Torsional levels of 1,1-difluoro-2-iodoethane

Let φ be the I–C–C–H dihedral angle of 1,1-difluoro-2-iodoethane (SMILES FC(F)CI). In cm⁻¹, on 2π-periodic functions,

H = −(d/dφ)F(d/dφ) + V, F = 0.693 − 0.014 cos φ − 0.052 cos 2φ + 0.024 cos 3φ,
V = 888 − 341 cos φ − 172 cos 2φ + 768 cos 3φ + 12 cos 4φ.

V was fitted to MP2/def2-TZVP energies along a relaxed scan (rms error 6 cm⁻¹), and F to the inverse reduced moment of inertia; the rounded numbers define H. Let E₀ < E₁ < … be the levels whose states are even in φ. Bound the ground level E₀ and the spacings above it, and find what they prove about the shape of 1,1-difluoro-2-iodoethane. All claims are about this model, not about experiment.

Bounds, including derived ones, the tabulated min U and any figure marked "at least" or "at most", are rounded outwards (lower ones down, upper ones up). Percentages come from the printed numbers.

Between 0° and 180°, V peaks at 0° (1155.0) and 120° (1906.6). The well at 55° has V = 0.113 and V″ = 6764.83, so its harmonic quantum is √(2·0.679079·6764.83) = 95.853 and its harmonic ground level 48.040. The well at 180° has V = 301.000 and V″ = 7067.00, so its harmonic quantum is √(2·0.631000·7067.00) = 94.438 and its harmonic ground level 348.219.

For any S(φ), Barta's inequality with exp S gives E₀ ≥ min U, where U = V − (FS′)′ − FS′². A cosine series S makes U a polynomial in cos φ, whose minimum is checked by Sturm's theorem.

S = 30 cos φ − 13 cos 2φ gives U ≈ 315.4 + 238.9 cos φ + 144.2 cos 2φ + 181.0 cos 3φ + 253.5 cos 4φ + 21.8 cos 5φ − 18.1 cos 6φ + 4.1 cos 7φ, with the minima 23.3 at 54° and 32.8 at 136°.

S = −3.379 cos φ + 5.542 cos 2φ − 9.04 cos 3φ gives a U with the minima 46.54 at 52°, 46.53 at 62° and 47.20 at 156°.

S = 25.596 cos φ − 13.047 cos 2φ − 1.4093 cos 3φ − 2.0239 cos 4φ gives a U with the minima 47.009 at 50°, 47.009 at 60° and 47.014 at 155°.

cosines in S | best min U found | distance to the upper bound 47.683419, relative to the zero-point energy 47.6 | time
1 | 0.1 | 100% | 60 ms
2 | 23.2 | 51% | 100 ms
3 | 46.5 | 2.5% | 100 ms
4 | 47.00 | 1.4% | 200 ms
6 | 47.642 | 0.087% | 400 ms
8 | 47.6740 | 0.020% | 600 ms
12 | 47.68318 | 0.00050% | 1.1 s

Excited levels need another argument. Keep cos mφ for m ≤ M. Within the omitted waves H ≥ 0.631m², and only the first 4 of them couple back, so a finite matrix bounds every level from below. That floor passes E₄ only from m ≈ √(348.0/0.631) = 23.5. The upper ends are Ritz values, and the results after this table use M = 56. Rows that would repeat the one above are left out.

M | E₀ | E₄ | time
8 | [−190, 93] | [106, 926] | 9 ms
16 | [−67, 51] | [189, 434] | 20 ms
24 | [47.632, 47.706] | [253, 349] | 20 ms
32 | [47.68323, 47.68353] | [348.0219, 348.0231] | 30 ms
40 | [47.683418, 47.683419] | [348.022875, 348.022876] | 40 ms

In this table Barta's bound with 4 cosines is passed at M = 24. The lowest harmonic level, 48.040, is too high by at least 0.35.

With E₁ in [141.9125, 141.9126], the spacing E₁ − E₀ is 94.229 to 94.230. The same truncation works in the other sector, where the bounds are subtracted before rounding. Among sin mφ, the lowest level is at most 5×10⁻⁹ above E₀. E₀ is about 1107.3 below the lowest peak, at 0°.

Which levels belong to the well at 180°? A Ritz vector's residual, over the certified distance to the neighbouring levels, bounds the error in any probability (Davis–Kahan), here by 6×10⁻⁶. The weights from 120° to 180°, with its symmetric images, are:

level | energy | weight
E₀ | [47.683418, 47.683419] | ≤ 0.001
E₁ | [141.9125, 141.9126] | ≤ 0.001
E₂ | [234.4708, 234.4709] | ≤ 0.001
E₃ | [325.2924, 325.2925] | ≤ 0.001
E₄ | [348.022875, 348.022876] | ≥ 0.999

So E₄ is the first of these levels to lie mostly in that range, and it is below the well's rim, 1906.6. That conformer of 1,1-difluoro-2-iodoethane is 300.33 to 300.34 cm⁻¹ above the ground level. Against the well at 55°, the minima alone would say 300.89, and the harmonic levels 300.18.

Gaps and ratios use the printed bounds unless stated. Intermediate decimals and uncertified values are each rounded from full precision, but the harmonic levels and the differences between wells use the printed ones.